Which of these steps are valid? Checking proposed lower bounds for the ²P° energy of Te⁴³⁺

In Te⁴³⁺, N = 9 electrons move around a fixed nucleus of charge Z = 52. In atomic units their nonrelativistic Hamiltonian is H = Σ h_i + Σ 1/r_ij, with h = −½∇² − Z/r and the second sum over the 36 pairs. We bound E, the lowest energy with total spin S = 1/2, orbital angular momentum L = 1 and odd parity, in the continuum and not just in a basis set. H conserves those and the z components of S and L, so we fix them all. States and levels of H always mean those of this sector. Working is shown rounded, but the final bounds have been verified in interval arithmetic from the exact integrals. Bounds on E are rounded outwards, and other bounds may be too. Some working uses unrounded values, so its last digits may not match, and a number printed as zero may only be small.

Shells and pairs
The levels of h are −Z²/2n², which is −1352 for the K shell (1s) and −338 for the L shell (2s and 2p). Call everything orthogonal to them external, or X. There h ≥ −Z²/18 = −150.2. The lowest occupation of the shells is K²L⁷, with a one-electron energy of −(15/8)Z² = −5070. Its only ²P° term comes from the configuration 1s² 2s² 2p⁵. Call it Φ. Here are the hydrogenic pair states, with the mean number of pairs that Φ has in each.
pair | number | ⟨r₁₂⟩ | ⟨1/r₁₂⟩
1s² ¹S | 1 | 0.04207 | 32.50
1s2s ¹S | 1 | 0.1187 | 12.05
1s2s ³S | 3 | 0.1204 | 9.772
1s2p ¹P° | 5/2 | 0.09824 | 13.51
1s2p ³P° | 15/2 | 0.1035 | 11.74
2s² ¹S | 1 | 0.1628 | 7.820
2s2p ¹P° | 5/2 | 0.1294 | 9.953
2s2p ³P° | 15/2 | 0.1713 | 6.906
2p² ¹S | 2/3 | 0.1314 | 11.27
2p² ³P | 6 | 0.1388 | 8.531
2p² ¹D | 10/3 | 0.1358 | 9.628
The pairs 2s² ¹S and 2p² ¹S have the same symmetry. The element between them is 0.03630 for r₁₂.

The upper bound
Summed over the pairs, the repulsion is 32.50 + 12.05 + 3·9.772 + (5/2)·13.51 + (15/2)·11.74 + 7.820 + (5/2)·9.953 + (15/2)·6.906 + (2/3)·11.27 + 6·8.531 + (10/3)·9.628 = 371.0, so the hydrogenic state has the energy −4699.0. With Z − q in place of Z in its orbitals, it has −(15/8)(Z² − q²) + 7.134(Z − q). That is least at q = 1.90, and gives E ≤ −4705.8. Hydrogenic orbitals with the separate charges 51.6 for 1s, 49.9 for 2s and 48.4 for 2p, made orthogonal in order of n, give E ≤ −4709.3.

A valid lower bound to start from
Bazley's inequality says that 1/r₁₂ ≥ Π(Π r₁₂ Π)⁻¹Π for any projector Π on pair states. For each pair we may choose Π according to where the other electrons are, since that commutes with everything that acts on the pair. Take Π to project on the KK, KL or LL pair states, whichever makes the number of K electrons 2. The resulting Hamiltonian conserves the occupation of the shells. With two K electrons, each pair within the K and L shells keeps a repulsion of 1/⟨r₁₂⟩. The exception is 2s² ¹S with 2p² ¹S, whose 2 × 2 matrix has to be inverted. That gives them 6.546 and 8.111, with −1.809 between them. All other pairs keep nothing.

Φ keeps a repulsion of 23.77 + 8.427 + 3·8.305 + (5/2)·10.18 + (15/2)·9.663 + 6.546 + (5/2)·7.731 + (15/2)·5.839 + (2/3)·8.111 + 6·7.203 + (10/3)·7.361 = 297.9, which gives an energy of −4772.1. Each other occupation that occurs in the sector has a floor under its energy.
occupation | one-electron energy ≥ | lowest term | repulsion kept | floor
K²L⁶X | −4882.2 | 1s² 2s² 2p⁴ ³P | 236.3 | −4645.9
K²L⁵X² | −4694.4 | 1s² 2s² 2p³ ⁴S° | 181.9 | −4512.6
Of the remaining occupations that symmetry doesn't rule out, K²L⁴X³ has the lowest floor, −4371.5.
So −4772.2 ≤ E ≤ −4709.3. Here, as exercises, are some proposals for other steps that a proof might take. We set them knowing the answers, and any of them may be wrong on purpose. An operator inequality has to hold in every state, so one test function can refute it, but only an argument can confirm it.

Proposal 1
Give both ψ = 2p² ³P and the excited pair ψ′ = 2p3p ³P some repulsion, with 1/r₁₂ ≥ 5.68|ψ⟩⟨ψ| + 3.1|ψ′⟩⟨ψ′|.
Check: The mean distances are 0.1388 and 0.2590, whose inverses are 7.20 and 3.86, so each term would be valid alone. But the two states have the same symmetry, and r₁₂ has an element of size 0.0373 between them. The sum is valid exactly if the 2 × 2 matrix of r₁₂ is at most diag(1/5.68, 1/3.1). The diagonal margins are 0.0372 and 0.0636, and their geometric mean, 0.0487, has to be at least that element. So the step is valid. The second coefficient could go up to 3.37.

Proposal 2
Keep part of the repulsion in all the other pair states too. With ψ = 2s² ¹S, V = 1/r₁₂ and Q = 1 − |ψ⟩⟨ψ|, use V ≥ 5.24|ψ⟩⟨ψ| + 0.3QVQ.
Check: Bazley's loss Δ = 7.820 − 1/0.1628 = 1.68 is a Schur complement: it is what the coupling QVψ costs when all of QVQ is there to resist it. With only 0.7 of QVQ left, the cost is Δ/0.7 = 2.40, and it is reached by f = [1 + c(r₁₂ − ⟨r₁₂⟩)]ψ with c = 1/(0.7⟨r₁₂⟩) = 8.78. So ψ can keep up to 5.424, and the step is valid.

Proposal 3
Replace the repulsion by a simpler function, with 1/r₁₂ ≥ 9.6 − 170r₁₂².
Check: The function 1/r + 170r² is least where r³ = 1/(2·170), or r = 0.143, and there it is 3/2r = 10.5. That has to be at least 9.6, so the step is valid. Summed over the pairs of Φ, the right side has the mean 36·9.6 − 170·0.745 = 219, against the 298 that Bazley's inequality keeps.

Proposal 4
Pay for the singularity with Hardy's inequality. For triplet pairs such as 2s2p ³P°, use −½∇₁² − ½∇₂² ≥ 4/r₁₂².
Check: The pair's kinetic energy is that of its centre of mass, which can be as small as we like, plus −∇² in the relative position. A triplet's relative motion has odd angular momentum, at least l = 1. Writing its radial function as y(log r)/√r turns ⟨−∇² − c/r²⟩ into ∫[y′² + ((l + ½)² − c)y²], and y can vary as slowly as we like. So the limit is c = 2.25, and the step is false. That pair state alone wouldn't have told us, as its two sides are 676 and 245.

Proposal 5
Raise the floor under external p electrons. Count the p orbitals χ with radial part r² exp(−12r) along with the K and L shells. Then every p orbital orthogonal to all of these has ⟨h⟩ ≥ −98.8.
Check: Made orthogonal to 2p, χ has the weight 0.894 in 3p, at −150.2, and 0.104 in 4p, at −84.5. The combination of those two that is orthogonal to χ has ⟨h⟩ = −(0.104·150.2 + 0.894·84.5)/0.998 = −91.3. In the other direction, an orbital orthogonal to χ has a weight of at most 1 − 0.894 in 3p, and the rest is at −84.5 or above. So ⟨h⟩ ≥ −91.5 is valid, and so is the step.

Proposal 6
For the pair state ψ = 2s2p ¹P°, use 1/r₁₂ ≥ w|ψ⟩⟨ψ| with w = (3/4)⟨1/r₁₂⟩.
Check: Here w = (3/4)·9.953 = 7.46. The sharpest test is the function f = r₁₂ψ, for which the left side is ⟨f|1/r₁₂|f⟩ = ⟨r₁₂⟩ = 0.129 and the right side is w⟨r₁₂⟩² = 0.125. So the step is valid, and follows from Bazley's inequality, which keeps 1/0.1294 = 7.73.

Proposal 7
Use a mean field. Let σ be 2/3 of the spherically averaged density of Φ, and U its potential. Since Coulomb energies are positive, Σ 1/r_ij ≥ Σ U(r_i) − ½∫σU.
Check: The whole density has the classical energy J = 453. So in Φ the right side has the mean (2·2/3 − 4/9)J = 403, and the left side 371. So the step is false. The positive quantity includes each electron's energy with itself, which is infinite for a point. Onsager's repair spreads each electron over a sphere of radius a, averages U over it, and subtracts N/2a.